Raising a lower bound a few operators at a time: 4 electrons in 4 orbitals of dinitrogen tetroxide with its N4–O6 bond stretched to 1.55 Å

Dinitrogen tetroxide (N₂O₄, SMILES O=[N+]([O-])[N+](=O)[O-], with its heavy atoms numbered from the left), with its N4–O6 bond stretched from 1.18 to 1.55 Å. Bond lengths in Å: O1–N2, N2–O3 1.18; N2–N4 1.71. We keep 4 electrons in 4 localized RHF/6-31G orbitals, and freeze the other 42. Filled in the mean field: 1 = σ(N2–N4), 2 = π(O1–N2). Empty: 3 = π*(O1–N2–O3), 4 = σ*(N2–N4).

Let a_p and b_p remove an up and a down electron from orbital p, and E_pq = a_p†a_q + b_p†b_q. Then H = Σ h_pq E_pq + ½ Σ (pq|rs) (E_pq E_rs − δ_qr E_ps) is defined by these rounded integrals, with h_pq = h_qp and (pq|rs) = (qp|rs) = (rs|pq). Any others are set to zero. That can drop small repulsion integrals, apart from their mean field, which we add to h. With that and the rounding, this H is only a model of the active space. Energies are in millihartree.
h11 = −2193, h22 = −1991, h33 = −1598, h44 = −1550, h14 = −190, h23 = 56
(11|11) = 617, (11|22) = 353, (11|33) = 410, (11|44) = 558, (22|22) = 609, (22|33) = 502, (22|44) = 359, (33|33) = 552, (33|44) = 413, (44|44) = 544
(12|12) = 10, (13|13) = 20, (14|14) = 166, (23|23) = 151, (24|24) = 8, (34|34) = 16
(11|14) = 22, (11|23) = −82, (22|14) = 87, (22|23) = 94, (33|14) = 119, (33|23) = −39, (44|14) = 8, (44|23) = −66
(12|13) = −14, (12|24) = 7, (12|34) = −11, (13|24) = −10, (13|34) = 16, (14|23) = −41, (24|34) = −8

E₀ is the lowest energy of this finite-basis H for 4 electrons with total spin 0. ⟨H⟩ is linear in the moments γ_pq = ⟨E_pq⟩ and Γ(pq|rs) = ⟨E_pq E_rs⟩ − δ_qr γ_ps, the spin-free one- and two-electron reduced density matrices (RDMs). As H is real, we can take the state to be real, with γ_pq = γ_qp and Γ(pq|rs) = Γ(rs|pq) = Γ(qp|sr). Minimizing ⟨H⟩ over all values of the moments that meet a chosen set of necessary conditions is a semidefinite program, and gives a lower bound (the variational 2-RDM method, or bootstrap).

Our operators are the excitations E_pq, the triplet excitations M_pq = √6 b_p†a_q, the singlet pairs S_pq = b_q a_p + b_p a_q, the triplet pairs T_pq = √6 a_q a_p, the hole pairs S† and T†, and c_p = √2 a_p and c†. The square roots only clear fractions. Averaging a state over all directions of its spin leaves γ and Γ unchanged, so we always do so, for trial states too. Then γ and Γ determine the averages of our operators' products. Normal ordering gives
⟨E_pq†E_rs⟩ = δ_pr γ_qs + Γ(qp|rs)
⟨M_pq†M_rs⟩ = 3δ_pr γ_qs − Γ(qp|rs) − 2Γ(qs|rp)
⟨S_pq†S_rs⟩ = Γ(pr|qs) + Γ(ps|qr)
For holes, add 2δ_pq w_rs + 2δ_rs w_pq − δ_ps w_rq − δ_rq w_ps to each Γ(pq|rs), where w = δ − γ.

The N-representability conditions that we impose are:
- Sum rules, two for the number of electrons and one for the total spin: Σ γ_pp = 4, Σ_r Γ(pq|rr) = 3γ_pq and Σ_r Γ(pr|rq) = 0.
- Box bounds: 0 ≤ γ_pp ≤ 2, 0 ≤ Γ(pp|qq) ≤ 4, and any other γ is within ±1 and Γ within ±2.
- ⟨A†A⟩ ≥ 0 for each single operator A above.
- The square O†O has ⟨O†O⟩ ≥ 0 for every real combination O of the operators in a chosen basis, so that their moment matrix ⟨A†B⟩ is positive semidefinite. It has a block for each type of operator, and the constant 1 counts as type E. Complete blocks give the P (S, T), Q (S†, T†) and G (E, M) conditions.

This H is small enough to diagonalize, so we do that first. To make a trial state, we take the main kets of the exact lowest state, and optimize and round their amplitudes. This trial state, which we don't normalize, gives an upper bound. In its kets, pq creates the singlet pair a_p†b_q† + a_q†b_p†, and pp creates a_p†b_p†.
ψ = 200|11 22⟩ − 33|11 33⟩ − 26|22 44⟩ − 8|11 23⟩ + 6|14 23⟩ + 5|33 44⟩ + 4|13 24⟩ − 2|22 33⟩ + |23 44⟩
Its energy is U ≈ −5800.184, and its correlation energy, counted from its first ket, is 50. The orbitals hold 1.96, 1.94, 0.06 and 0.04 electrons. By the gap we mean U minus the lower bound, and by a gain or loss a rise or fall of the lower bound. We also solve with complete blocks beforehand, and use that bound and E₀ to judge our progress and decide when to stop.

We start with the operators that come nearest to annihilating ψ, those whose ⟨A†A⟩ in ψ is under 0.7 times its average over all states with this number and spin:
Block E: all but the constant, E11, E22, E31, E32, E41 and E42
Block M: all but M31, M32, M41 and M42
Block S: all but S11, S12 and S22
Block S†: all but S33†, S34† and S44†
Block T: all but T12
Block T†: all but T34†
Block c: c3, c4
Block c†: c1†, c2†
The bound is then −6646.

At each step we look for single operators or small groups that would rule out the current minimizer, and shortlist them, mainly by cheap estimates that use ψ. We try each candidate by solving again, and keep the one that raises the bound most per operator. Those that we show or work through are picked afterwards: the winner, and a sample that favours large gains and violations. Choices are made before rounding, and ties or very near ties are broken arbitrarily. Gains, losses and computed bounds follow from the rounded gaps, so a very small gain or loss shows as zero. Moments, matrix entries, weights and other diagnostics are each rounded from unrounded values, so they can disagree in the last digits, or show as zero when small. Numbers are computed in floating point unless they are called proved. Proved bounds are rounded outwards, and the windows between them come from the printed numbers, as do percentages. By the minimizer we mean the optimal moments, taken near their analytic centre if they aren't unique.

The dual solution is a certificate: it writes ⟨H⟩ as the bound plus nonnegative terms, such as weighted squares. A term's slack is its value in ψ, so the slacks add up to the gap and show where the bound, or ψ, falls short. In a tight certificate, an operator's square can therefore have a large weight only if the operator nearly annihilates ψ. A certificate's split into squares isn't unique, so squares that we quote in different places can come from different splits.

Step 1. The gap is 846. We try 23 candidates, and show 11.
Slack in each block or other part of the certificate, leaving out any that rounds to zero: box bounds 802, single operators 15, E 6, M 6, S 4, S† 7, T 2, T† 2, c 1, c† 1.
Terms with most slack, taking at most one from each block: 166(2 + Γ(14|14)) has 290; 151(2 + Γ(23|23)) has 254.
(a) The minimizer has Γ(13|13) = −2 (−0.02 in ψ; coefficient 20 in ⟨H⟩, counting every term with this moment), Γ(11|11) = 2 and Γ(33|33) = 0. For O = S33 + 0.6 S11,
⟨O†O⟩ = 2Γ(33|33) + 0.72Γ(11|11) + 2.4Γ(13|13) = 0.00 + 1.44 − 4.80 = −3.36, against 1.5 in ψ.
Adding S11 would constrain Γ(14|14) and Γ(13|13), whose box-bound terms have slack 290 + 40 = 330. It gains 346.
(b) The minimizer has Γ(14|14) = −2 (−0.26 in ψ; coefficient 166 in ⟨H⟩) and Γ(13|24) = 2 (0.02 in ψ; coefficient −20 in ⟨H⟩). For A = M14, B = M23 and C = M41,
⟨A†A⟩ = 3γ44 − 2Γ(11|44) − Γ(14|41) = 0
⟨A†B⟩ = −2Γ(12|34) − Γ(14|32) = 0, ⟨B†B⟩ = 3γ33 − 2Γ(22|33) − Γ(23|32) = 0
⟨A†C⟩ = −3Γ(14|14) = 6, ⟨B†C⟩ = −2Γ(13|24) − Γ(14|23) = −6, ⟨C†C⟩ = 3γ11 − 2Γ(11|44) − Γ(14|41) = 6
So O = A − B − C has ⟨O†O⟩ = −18, against 4.4 in ψ.
Adding M41 would constrain Γ(14|14), Γ(14|23), Γ(13|24), γ14 and Γ(14|22), whose box-bound terms have slack 290 + 158 + 40 + 1 + 1 = 490. It gains 369.
(c) The minimizer has Γ(14|14) = −2 (−0.26 in ψ; coefficient 166 in ⟨H⟩), γ11 = 2, γ44 = 0 and Γ(14|41) = 0. For O = E14 + 0.6 E41,
⟨O†O⟩ = [γ44 + Γ(14|41)] + 0.36[γ11 + Γ(14|41)] + 1.2Γ(14|14) = 0.00 + 0.72 − 2.40 = −1.68, against 0.44 in ψ.
Adding E41 would constrain Γ(14|14), Γ(14|23) and γ14, whose box-bound terms have slack 290 + 158 + 1 = 449. It gains 453.
Gains from other candidates: E32 → 412; M31 → 192; M32 → 335; M42 → 169; S12 → 82; S33† → 316; S44† → 327; c1 → 2.
We keep E41, which moves an electron from σ(N2–N4) to σ*(N2–N4). To see why E14 and E41 go together, note that E14|22 44⟩ = E41|11 22⟩. These kets have amplitudes −26 and 200 in ψ, so they cancel in E14 + 0.13 E41. Its square averages to 0.0031 in ψ, against 0.036 for E14 alone. The new certificate has E41 in the square of E14 − 0.49 E23 + 0.27 E41 + 0.07 E33 + …, with weight 302, and its cross terms with E41 supply all of the coefficient 166 of Γ(14|14) in ⟨H⟩.

Step 2. The gap is 393. We try 19 candidates.
Slack by part: box bounds 349, E 24, M 7, S 3, S† 10.
Terms with most slack: 151(2 + Γ(23|23)) has 254.
The off-diagonal moments that lower the minimizer's energy most, relative to ψ, are Γ(23|23) = −2 (−0.32 in ψ; coefficient 151 in ⟨H⟩), Γ(13|13) = −2 (−0.02 in ψ; coefficient 20 in ⟨H⟩), Γ(13|24) = 2 (0.02 in ψ; coefficient −20 in ⟨H⟩) and Γ(14|14) = −0.41 (−0.26 in ψ; coefficient 166 in ⟨H⟩).
As a check, we then solve for each operator not yet in block E, with these gains: the constant → 0; E11 → 0; E22 → 0; E31 → 76; E32 → 255; E42 → 53.
And for each not yet in block M: M31 → 81; M32 → 279; M41 → 39; M42 → 58.
And for each not yet in block S: S11 → 48; S12 → 41; S22 → 268.
And for each not yet in block S†: S33† → 293; S34† → 41; S44† → 26.
And for each not yet in block T: T12 → 26.
And for each not yet in block T†: T34† → 26.
The best of these is also the best of our candidates. We keep S33†, which puts a singlet pair into π*(O1–N2–O3). Note that S22†|11 33⟩ = S33†|11 22⟩. These kets have amplitudes −33 and 200 in ψ, so they cancel in S22† + 0.17 S33†. Its square averages to 0.0001 in ψ, against 0.11 for S22† alone. The new certificate has S33† in the square of S22† + 0.26 S33† + 0.13 S11† + …, with weight 148, and its cross terms with S33† supply all of the coefficient 151 of Γ(23|23) in ⟨H⟩.

In tables, O combines the new operators, and perhaps some already in the basis, so that its square has a negative average at the minimizer.

Step 3. The gap is 99.9. We try 17 candidates, and show 10.
Terms with most slack: 20(2 − Γ(13|24)) has 40; the square of E14 − 0.77 E23 + 0.41 E41 + 0.12 E33 + … with weight 152 has 26; 8.0(2 + Γ(24|24)) has 16.
Off the diagonal, the energy is lowered most by Γ(13|24) = 2 (0.02 in ψ; coefficient −20 in ⟨H⟩), Γ(14|23) = 0.52 (0.08 in ψ; coefficient −82 in ⟨H⟩), Γ(14|14) = −0.41 (−0.26 in ψ; coefficient 166 in ⟨H⟩) and Γ(23|23) = −0.46 (−0.32 in ψ; coefficient 151 in ⟨H⟩).
The minimizer has Γ(13|24) = 2 (0.02 in ψ; coefficient −20 in ⟨H⟩), γ11 = 1.95, γ44 = 0.05, Γ(13|31) = −0.11 and Γ(24|42) = −0.04. For O = E24 − 0.6 E31,
⟨O†O⟩ = [γ44 + Γ(24|42)] + 0.36[γ11 + Γ(13|31)] − 1.2Γ(13|24) = 0.01 + 0.66 − 2.40 = −1.73, against 0.66 in ψ.
Adding E31 would constrain Γ(13|24), whose box-bound term has slack 40. It gains 38.0.
Other candidates:
add | O | ⟨O†O⟩ | in ψ | gain
E32 | E14 − 0.2 E32 + 0.2 E41 | −0.12 | 0.061 | 22.9
E42 | E24 + 0.6 E42 | −1.7 | 0.69 | 52.4
M31 | M24 + 0.4 M31 | −1.5 | 0.78 | 47.1
M32 | M14 + 0.6 M32 | −3.4 | 2.1 | 43.2
M42 | M24 − 0.6 M42 | −5.2 | 2.1 | 63.0
S11 | S44 + 0.2 S11 | −0.17 | 0.019 | 10.4
S12 | S34 − 0.7 S12 | −2.6 | 0.81 | 44.7
S22 | S44 + 0.6 S22 | −3.5 | 1.5 | 18.1
T12 | T34 − 0.3 T12 | −0.36 | 0.55 | 20.3
We keep M42, which moves an electron from π(O1–N2) to σ*(N2–N4) and flips its spin. The new certificate has M42 in the square of M13 + 0.16 M42 − 0.13 M24 − 0.11 M34 + …, with weight 63, and its cross terms with M42 supply all of the coefficient −20 of Γ(13|24) in ⟨H⟩.

Step 4. The gap is 36.9. We try 16 candidates.
Slack by part: single operators 0.1, E 15.2, M 15.7, S 3.5, S† 2.2, T 0.1, T† 0.1.
Terms with most slack: the square of E14 + 0.27 E41 − 0.25 E23 + 0.06 E33 + … with weight 302 has 15; the square of M13 − 0.53 M12 + 0.41 M43 − 0.26 M34 + … with weight 35 has 6.
As a check, we then solve for each operator not yet in block E, with these gains: the constant → 0.0; E11 → 0.0; E22 → 0.1; E31 → 0.7; E32 → 4.3; E42 → 0.3.
And for each not yet in block M: M31 → 2.1; M32 → 0.8; M41 → 11.8.
And for each not yet in block S: S11 → 11.5; S12 → 0.6; S22 → 1.4.
And for each not yet in block S†: S34† → 1.0; S44† → 11.4.
The best of these is also the best of our candidates. We keep M41, which moves an electron from σ(N2–N4) to σ*(N2–N4) and flips its spin. Note that M14|22 44⟩ = −M41|11 22⟩. These kets have amplitudes −26 and 200 in ψ, so they cancel in M14 − 0.13 M41. Its square averages to 0.0024 in ψ, against 0.10 for M14 alone. The new certificate has M41 in the square of M14 − 0.53 M33 − 0.36 M22 − 0.16 M41 + …, with weight 70, and its cross terms with M41 supply 68 of the coefficient 166 of Γ(14|14) in ⟨H⟩.

If a square averages to −v at the minimizer, forcing it up to zero should raise the bound by about kv²/2, where k is its stiffness. A new operator often gains more than that, since it allows other squares too. One extra solve gives the stiffness of every square: 1/k = gᵀ(∇²Φ)⁻¹g, where g is the gradient of that average with respect to the independent moments, and Φ = −μ Σ log det is the interior-point solver's barrier, summed over the blocks and scalar inequalities, at the central path's point with μ = gap/200. These estimates can be a poor guide, so we leave them out at steps where box bounds account for much of the gap, and out of a step's table, or its set of worked examples, if that has an estimate far above the gap.

Step 5. The gap is 25.12. We try 13 candidates, and show 8.
(a) The minimizer has Γ(23|23) = −0.40 (−0.32 in ψ; coefficient 151 in ⟨H⟩), Γ(22|23) = −0.13 (−0.08 in ψ; coefficient 188 in ⟨H⟩), Γ(23|33) = −0.001 (0.013 in ψ; coefficient −78 in ⟨H⟩), Γ(22|22) = 1.90, Γ(22|33) = 0.00, Γ(23|32) = 0.00 and Γ(33|33) = 0.071. For O = S33 + 0.9 S23 + 0.3 S22,
⟨O†O⟩ = 2Γ(33|33) + 0.81[Γ(22|33) + Γ(23|32)] + 0.18Γ(22|22) + 3.6Γ(23|33) + 1.2Γ(23|23) + 1.08Γ(22|23) = 0.142 + 0.000 + 0.342 − 0.004 − 0.480 − 0.140 = −0.140, against 0.041 in ψ.
Adding S22 would give the enlarged matrix the lowest eigenvalue −0.074, whose eigenvector's square has stiffness 640, which suggests a gain of 1.8. It gains 1.98.
(b) The minimizer has Γ(14|23) = 0.39 (0.08 in ψ; coefficient −82 in ⟨H⟩). For A = E14, B = E23, C = E32 and D = E41,
⟨A†A⟩ = γ44 + Γ(14|41) = 0.05
⟨A†B⟩ = Γ(14|32) = −0.06, ⟨B†B⟩ = γ33 + Γ(23|32) = 0.09
⟨A†C⟩ = Γ(14|23) = 0.39, ⟨B†C⟩ = Γ(23|23) = −0.40, ⟨C†C⟩ = γ22 + Γ(23|32) = 1.91
⟨A†D⟩ = Γ(14|14) = −0.31, ⟨B†D⟩ = Γ(14|23) = 0.39, ⟨C†D⟩ = Γ(14|32) = −0.06, ⟨D†D⟩ = γ11 + Γ(14|41) = 1.94
So O = A − B − 0.4C + 0.3D has ⟨O†O⟩ = −0.30, against 0.12 in ψ.
Adding E32 would give eigenvalue −0.14 and stiffness 1400, so we expect 14. It gains 10.89.
Gains from other candidates: E22 → 0.12; E42 → 0.22; M31 → 2.80; M32 → 1.27; S34† → 0.38; S44† → 0.54.
We keep E32, which moves an electron from π(O1–N2) to π*(O1–N2–O3). Note that E23|11 33⟩ = E32|11 22⟩. These kets have amplitudes −33 and 200 in ψ, so they cancel in E23 + 0.17 E32. Its square averages to 0.010 in ψ, against 0.062 for E23 alone. The new certificate has E32 in the square of E14 − 0.41 E23 + 0.19 E41 − 0.12 E32 + …, with weight 154, and its cross terms with E32 supply −36 of the coefficient −82 of Γ(14|23) in ⟨H⟩.

Step 6. The gap is 14.23. We try 12 candidates, and show 9.
Slack by part: single operators 0.1, E 5.3, M 6.5, S 0.6, S† 1.5, T 0.1, T† 0.1.
Terms with most slack: the square of M13 − 0.52 M34 − 0.4 M24 + 0.39 M12 + … with weight 40 has 3.1; the square of E14 − 0.34 E44 + 0.27 E33 + 0.18 E41 + … with weight 143 has 2.7.
Off the diagonal, the energy is lowered most by Γ(14|14) = −0.33 (−0.26 in ψ; coefficient 166 in ⟨H⟩), γ14 = 0.021 (−0.003 in ψ; coefficient −380 in ⟨H⟩) and Γ(22|23) = −0.106 (−0.077 in ψ; coefficient 188 in ⟨H⟩).
The minimizer has Γ(13|13) = −0.20 (−0.02 in ψ; coefficient 20 in ⟨H⟩) and Γ(14|14) = −0.33 (−0.26 in ψ; coefficient 166 in ⟨H⟩). For A = S11†, B = S44† and C = S33†,
⟨A†A⟩ = 4 − 4γ11 + 2Γ(11|11) = 0.109
⟨A†B⟩ = 2Γ(14|14) = −0.66, ⟨B†B⟩ = 4 − 4γ44 + 2Γ(44|44) = 3.79
⟨A†C⟩ = 2Γ(13|13) = −0.40, ⟨B†C⟩ = 2Γ(34|34) = −0.01, ⟨C†C⟩ = 4 − 4γ33 + 2Γ(33|33) = 3.76
So O = A + 0.2B + 0.1C has ⟨O†O⟩ = −0.046, against 0.051 in ψ.
Adding S44† would give eigenvalue −0.061 and stiffness 630, so we expect 1.2. It gains 1.80.
Other candidates:
add | lowest eigenvector of the enlarged matrix | eigenvalue −v | eigenvector's square in ψ | k | kv²/2 | gain
E11 | 0.7 E23 − 0.6 E14 + 0.2 E32 + 0.04 E11 + … | −0.0064 | 0.0070 | 16000 | 0.33 | 0.53
E11, E22 | 0.6 E33 − 0.5 E44 + 0.4 E22 − 0.4 E11 + … | −0.061 | 0.0062 | 3000 | 5.6 | 5.85
E31 | 0.8 E24 − 0.6 E13 + 0.2 E21 − 0.2 E31 + … | −0.045 | 0.041 | 790 | 0.80 | 0.92
E42 | 0.9 E13 − 0.2 E24 − 0.1 E12 − 0.1 E42 + … | −0.018 | 0.028 | 960 | 0.16 | 0.23
M32 | 0.7 M14 − 0.6 M23 + 0.2 M32 − 0.2 M41 + … | −0.17 | 0.053 | 160 | 2.3 | 2.36
S11 | 0.8 S44 + 0.5 S33 + 0.2 S11 − 0.1 S14 + … | −0.12 | 0.048 | 330 | 2.4 | 3.68
S22 | 0.9 S33 + 0.3 S23 + 0.2 S22 + 0.1 S44 + … | −0.091 | 0.0041 | 1200 | 5.0 | 4.92
S34† | 0.9 S12† + 0.3 S24† − 0.3 S13† − 0.2 S34† | −0.047 | 0.032 | 780 | 0.86 | 0.94
We keep S22, which takes a singlet pair from π(O1–N2). Note that S33|11 33⟩ = S22|11 22⟩. These kets have amplitudes −33 and 200 in ψ, so they cancel in S33 + 0.17 S22. Its square averages to 0.0005 in ψ, against 0.11 for S33 alone. The new certificate has S22 in the square of S33 + 0.71 S23 + 0.2 S22 + 0.15 S44, with weight 60, and its cross terms with S22 supply 49 of the coefficient 151 of Γ(23|23) in ⟨H⟩.

Step 7. The gap is 9.31. We try 10 candidates, and show 6.
Terms with most slack: the square of M14 − 0.49 M33 − 0.29 M22 − 0.25 M44 + … with weight 76 has 2.0; the square of E12 − 0.69 E21 + 0.64 E34 − 0.59 E43 + … with weight 42 has 1.7; the square of S22† − 0.58 S23† + 0.58 S11† − 0.26 S14† + … with weight 34 has 1.2.
(a) The minimizer has Γ(13|24) = 0.34 (0.02 in ψ; coefficient −20 in ⟨H⟩). For A = M14, B = M23, C = M32 and D = M41,
⟨A†A⟩ = 3γ44 − 2Γ(11|44) − Γ(14|41) = 0.14
⟨A†B⟩ = −2Γ(12|34) − Γ(14|32) = −0.08, ⟨B†B⟩ = 3γ33 − 2Γ(22|33) − Γ(23|32) = 0.23
⟨A†C⟩ = −2Γ(13|24) − Γ(14|23) = −0.78, ⟨B†C⟩ = −3Γ(23|23) = 0.98, ⟨C†C⟩ = 3γ22 − 2Γ(22|33) − Γ(23|32) = 5.74
⟨A†D⟩ = −3Γ(14|14) = 0.84, ⟨B†D⟩ = −2Γ(13|24) − Γ(14|23) = −0.78, ⟨C†D⟩ = −2Γ(12|34) − Γ(14|32) = −0.08, ⟨D†D⟩ = 3γ11 − 2Γ(11|44) − Γ(14|41) = 5.85
So O = A − 0.8B + 0.3C − 0.2D has ⟨O†O⟩ = −0.35, against 0.15 in ψ.
Adding M32 would give eigenvalue −0.21 and stiffness 160, so we expect 3.5. It gains 3.33.
(b) The minimizer has Γ(13|24) = 0.34 (0.02 in ψ; coefficient −20 in ⟨H⟩), γ11 = 1.95, γ44 = 0.047, Γ(13|31) = −0.07 and Γ(24|42) = −0.032. For O = E24 − 0.2 E31,
⟨O†O⟩ = [γ44 + Γ(24|42)] + 0.04[γ11 + Γ(13|31)] − 0.4Γ(13|24) = 0.015 + 0.075 − 0.136 = −0.046, against 0.070 in ψ.
Adding E31 would give eigenvalue −0.063 and stiffness 900, so we expect 1.8. It gains 2.49.
Gains from other candidates: M31 → 1.25; S11 → 1.94; S12 → 0.98; S44† → 1.93.
We keep M32, which moves an electron from π(O1–N2) to π*(O1–N2–O3) and flips its spin. The new certificate has M32 in the square of M14 − 0.35 M22 − 0.31 M33 + 0.04 M32 + …, with weight 73, and its cross terms with M32 supply −12 of the coefficient −20 of Γ(13|24) in ⟨H⟩.

Step 8. The gap is 5.98. We try 8 candidates, and show 4.
Slack by part: single operators 0.2, E 2.1, M 1.5, S 0.6, S† 1.4, T 0.1, T† 0.1.
Terms with most slack: the square of E21 − 0.97 E12 − 0.8 E34 + 0.7 E13 + … with weight 26 has 1.4; the square of S23† − 0.73 S22† − 0.47 S11† − 0.35 S14† + … with weight 41 has 1.1; the square of M13 + 0.92 M12 + 0.57 M21 − 0.54 M24 + … with weight 6.9 has 1.0.
(a) The minimizer has Γ(13|13) = −0.23 (−0.02 in ψ; coefficient 20 in ⟨H⟩), Γ(11|11) = 1.941 (1.961 in ψ), γ11 = 1.953, γ33 = 0.06, γ44 = 0.05, Γ(14|14) = −0.28, Γ(33|33) = 0.05, Γ(34|34) = 0.00 and Γ(44|44) = 0.04. For O = S11† + 0.1 S33† + 0.1 S44†,
⟨O†O⟩ = [4 − 4γ11 + 2Γ(11|11)] + 0.01[4 − 4γ33 + 2Γ(33|33)] + 0.01[4 − 4γ44 + 2Γ(44|44)] + 0.4Γ(13|13) + 0.4Γ(14|14) + 0.04Γ(34|34) = 0.070 + 0.039 + 0.039 − 0.092 − 0.112 + 0.000 = −0.056, against 0.035 in ψ.
Adding S44† would give eigenvalue −0.074 and stiffness 1300, so we expect 3.6. It gains 1.95.
(b) The minimizer has Γ(12|12) = 0.04, Γ(22|22) = 1.92, Γ(23|23) = −0.31, Γ(24|24) = −0.05, Γ(33|33) = 0.052 and Γ(34|34) = 0.002. For O = S33 + 0.8 S44 + 0.2 S11 + 0.2 S22,
⟨O†O⟩ = 2Γ(33|33) + 1.28Γ(44|44) + 0.08Γ(11|11) + 0.08Γ(22|22) + 3.2Γ(34|34) + 0.8Γ(13|13) + 0.8Γ(23|23) + 0.64Γ(14|14) + 0.64Γ(24|24) + 0.16Γ(12|12) = 0.464 (diagonal) − 0.630 (cross terms) = −0.166, against 0.034 in ψ.
Adding S11 would give eigenvalue −0.11 and stiffness 460, so we expect 2.8. It gains 2.48.
Gains from other candidates: E31 → 0.58; M31 → 1.74.
We keep S11, which takes a singlet pair from σ(N2–N4). The new certificate has S11 in the square of S33 + 0.51 S44 + 0.17 S22 + 0.09 S11 + …, with weight 36, and its cross terms with S11 supply 13 of the coefficient 20 of Γ(13|13) in ⟨H⟩.

Step 9. The gap is 3.50. We try 9 candidates, and show 7.
Slack by part: single operators 0.25, E 1.62, M 0.50, S 0.12, S† 0.75, T 0.13, T† 0.13.
Terms with most slack: the square of E34 + 0.79 E12 − 0.72 E43 − 0.71 E21 + … with weight 22 has 1.0; the square of S23† + 0.35 S22† − 0.15 S14† − 0.03 S11† + … with weight 222 has 0.7; the square of M13 + 0.26 M12 − 0.13 M43 − 0.06 M24 + … with weight 20 has 0.27.
(a) The minimizer has γ44 = 0.0418 (0.036 in ψ), Γ(11|11) = 1.945 (1.961 in ψ), γ11 = 1.9582, Γ(11|44) = 0.0022 and Γ(44|44) = 0.037. For O = E11 + E44 − 2,
⟨O†O⟩ = [γ11 + Γ(11|11)] + [γ44 + Γ(44|44)] + 4 + 2Γ(11|44) − 4γ11 − 4γ44 = 3.9032 + 0.0788 + 4.0000 + 0.0044 − 7.8328 − 0.1672 = −0.0136, against 0.0004 in ψ.
Adding the constant and E11 would give eigenvalue −0.0042 and stiffness 25000, so we expect 0.22. They gain 0.95, and separately they gain 0.00 and 0.00.
(b) The minimizer has Γ(33|44) = 0.021 (0.005 in ψ) and Γ(11|11) = 1.945 (1.961 in ψ). For A = E11, B = E22, C = E33 and D = E44,
⟨A†A⟩ = γ11 + Γ(11|11) = 3.903
⟨A†B⟩ = Γ(11|22) = 3.811, ⟨B†B⟩ = γ22 + Γ(22|22) = 3.857
⟨A†C⟩ = Γ(11|33) = 0.117, ⟨B†C⟩ = Γ(22|33) = 0.004, ⟨C†C⟩ = γ33 + Γ(33|33) = 0.121
⟨A†D⟩ = Γ(11|44) = 0.002, ⟨B†D⟩ = Γ(22|44) = 0.065, ⟨C†D⟩ = Γ(33|44) = 0.021, ⟨D†D⟩ = γ44 + Γ(44|44) = 0.079
So O = A − B − C + 0.9D has ⟨O†O⟩ = −0.054, against 0.0022 in ψ.
Adding E11 and E22 would give eigenvalue −0.017 and stiffness 1400, so we expect 0.20. They gain 0.95, and separately they gain 0.00 and 0.00.
Gains from other candidates: the constant and E22 → 0.95; E11 → 0.00; E31 → 0.05; M31 → 0.08; S44† → 0.22.
We keep the constant and E11. The sum E11 + E44 counts the electrons in σ(N2–N4) and σ*(N2–N4) together, and that number fluctuates much less than its parts: its variance is 0.00038 in ψ, against 0.069 for E11 alone. The new certificate has E11 in the square of E11 + 0.97 E44 − 0.78 E23 − 2.07 + …, with weight 266.

Step 10. The gap is 2.545. We try 7 candidates.
Slack by part: E 1.25, M 0.74, S 0.22, S† 0.28, T 0.03, T† 0.03.
(a) For A = S12† and B = S34†,
⟨A†A⟩ = 2 − γ11 − γ22 + Γ(11|22) + Γ(12|21) = 0.0059
⟨A†B⟩ = Γ(13|24) + Γ(14|23) = 0.135, ⟨B†B⟩ = 2 − γ33 − γ44 + Γ(33|44) + Γ(34|43) = 1.90
So O = A − 0.07B has ⟨O†O⟩ = −0.0037, against 0.0017 in ψ.
Adding S34† would give eigenvalue −0.0042 and stiffness 6200, so we expect 0.055. It gains 0.082.
(b) The minimizer has Γ(13|24) = 0.040 (0.020 in ψ; coefficient −20 in ⟨H⟩) and Γ(14|23) = 0.094 (0.078 in ψ; coefficient −82 in ⟨H⟩). For A = S34 and B = S12,
⟨A†A⟩ = Γ(33|44) + Γ(34|43) = 0.0045
⟨A†B⟩ = Γ(13|24) + Γ(14|23) = 0.135, ⟨B†B⟩ = Γ(11|22) + Γ(12|21) = 1.91
So O = A − 0.07B has ⟨O†O⟩ = −0.0050, against 0.0017 in ψ.
Adding S12 would give eigenvalue −0.0055 and stiffness 8900, so we expect 0.13. It gains 0.206.
(c) The minimizer has Γ(13|13) = −0.06 (−0.02 in ψ; coefficient 20 in ⟨H⟩) and Γ(24|24) = −0.04 (0.00 in ψ; coefficient 8 in ⟨H⟩). For A = S11†, B = S22†, C = S33† and D = S44†,
⟨A†A⟩ = 4 − 4γ11 + 2Γ(11|11) = 0.073
⟨A†B⟩ = 2Γ(12|12) = 0.007, ⟨B†B⟩ = 4 − 4γ22 + 2Γ(22|22) = 0.113
⟨A†C⟩ = 2Γ(13|13) = −0.126, ⟨B†C⟩ = 2Γ(23|23) = −0.653, ⟨C†C⟩ = 4 − 4γ33 + 2Γ(33|33) = 3.87
⟨A†D⟩ = 2Γ(14|14) = −0.53, ⟨B†D⟩ = 2Γ(24|24) = −0.09, ⟨C†D⟩ = 2Γ(34|34) = 0.03, ⟨D†D⟩ = 4 − 4γ44 + 2Γ(44|44) = 3.92
So O = A + 0.9B + 0.2C + 0.15D has ⟨O†O⟩ = −0.047, against 0.0082 in ψ.
Adding S44† would give eigenvalue −0.025 and stiffness 890, so we expect 0.28. It gains 0.365.
Gains from other candidates: E31 → 0.175; E31 and E42 → 0.331; E42 → 0.129; M31 → 0.176.
We keep S44†, which puts a singlet pair into σ*(N2–N4).

With 11 operators added, the bound is −5802.364 and the gap is 2.180. We stop here, because little is left to gain in this way.

To judge what completing one block would gain, we can add up kv²/2 over the negative eigenvectors that it would have at the last minimizer:
block | lowest eigenvalue | Σ kv²/2 | gain
E | −0.0042 | 0.13 | 0.139
M | −0.0061 | 0.025 | 0.048
S | −0.0056 | 0.14 | 0.185
S† | −0.0054 | 0.15 | 0.182
T | 0 | 0 | 0.000
T† | 0 | 0 | 0.000
Completing every block, which gives all of P, Q and G, would leave a gap of 1.943. Adding the T1 and T2 conditions as well, ⟨O†O + OO†⟩ ≥ 0 for every cubic O, would leave 0.253.

A cheaper search takes the candidate with the highest score per operator at each step, without trying the others. Let −v be the lowest eigenvalue that the candidate's block would have at the minimizer, and s the average in ψ of that eigenvector's square. To offset the factors √6, we divide the violations in blocks M, T and T† by 3 before comparing them. From the same start, each score picks up to 11 operators, and stops sooner if it finds no candidate that fits. These are its picks, and the gap after each:
By the violation v: S11 → 500; S22 → 215.9; S12 → 137.0; E32 → 27.81; S44† → 19.38; E41 → 7.90; S33† → 4.99; M32 and M41 → 3.10; E22 → 2.798; E11 → 1.995.
By the relative violation v/(v + s): S12 → 764; E32 → 391; S11 → 57.9; S33† → 40.2; E41 → 26.97; S22 → 7.08; S44† → 4.99; E11 → 4.73; E22 → 4.32; M41 → 3.38; M32 → 1.995.
By their product v²/(v + s): S11 → 500; S22 → 215.9; S12 → 137.0; E32 → 27.81; S33† → 20.88; E41 → 7.08; S44† → 4.99; M32 and M41 → 3.10; E22 → 2.798; E11 → 1.995.
The search above left 2.180 after 11 operators.

The sum-of-squares certificate for the conditions that we chose, rounded to rational numbers and verified in exact arithmetic, proves E₀ ≥ −5802.364. These are some of its main squares:
weight | operator | slack
343 | E14 − 0.18 E44 − 0.15 E11 + 0.3 + … | 0.27
265 | E11 + 0.95 E44 − 0.87 E23 − 2.07 + … | 0.23
83 | M33 + 0.65 M23 + 0.48 M22 − 0.26 M14 + … | 0.42
61 | M14 + 0.17 M23 − 0.14 M22 − 0.13 M41 + … | 0.07
43 | S33 − 0.59 S23 + 0.29 S14 + 0.2 S44 + … | 0.13
18 | M23 − 0.6 M44 + 0.22 M22 − 0.18 M32 + … | 0.06
The sum E11 + E44 counts the electrons in σ(N2–N4) and σ*(N2–N4) together, and that number fluctuates much less than its parts: its variance is 0.00038 in ψ, against 0.068 for E44 alone.

With the trial state, we have proved −5802.364 ≤ E₀ ≤ −5800.183, a window of 2.181, or 4.4% of ψ's correlation energy. Our earlier diagonalization gave E₀ ≈ −5800.417, so the lower bound is off by 1.947 and the upper by 0.234.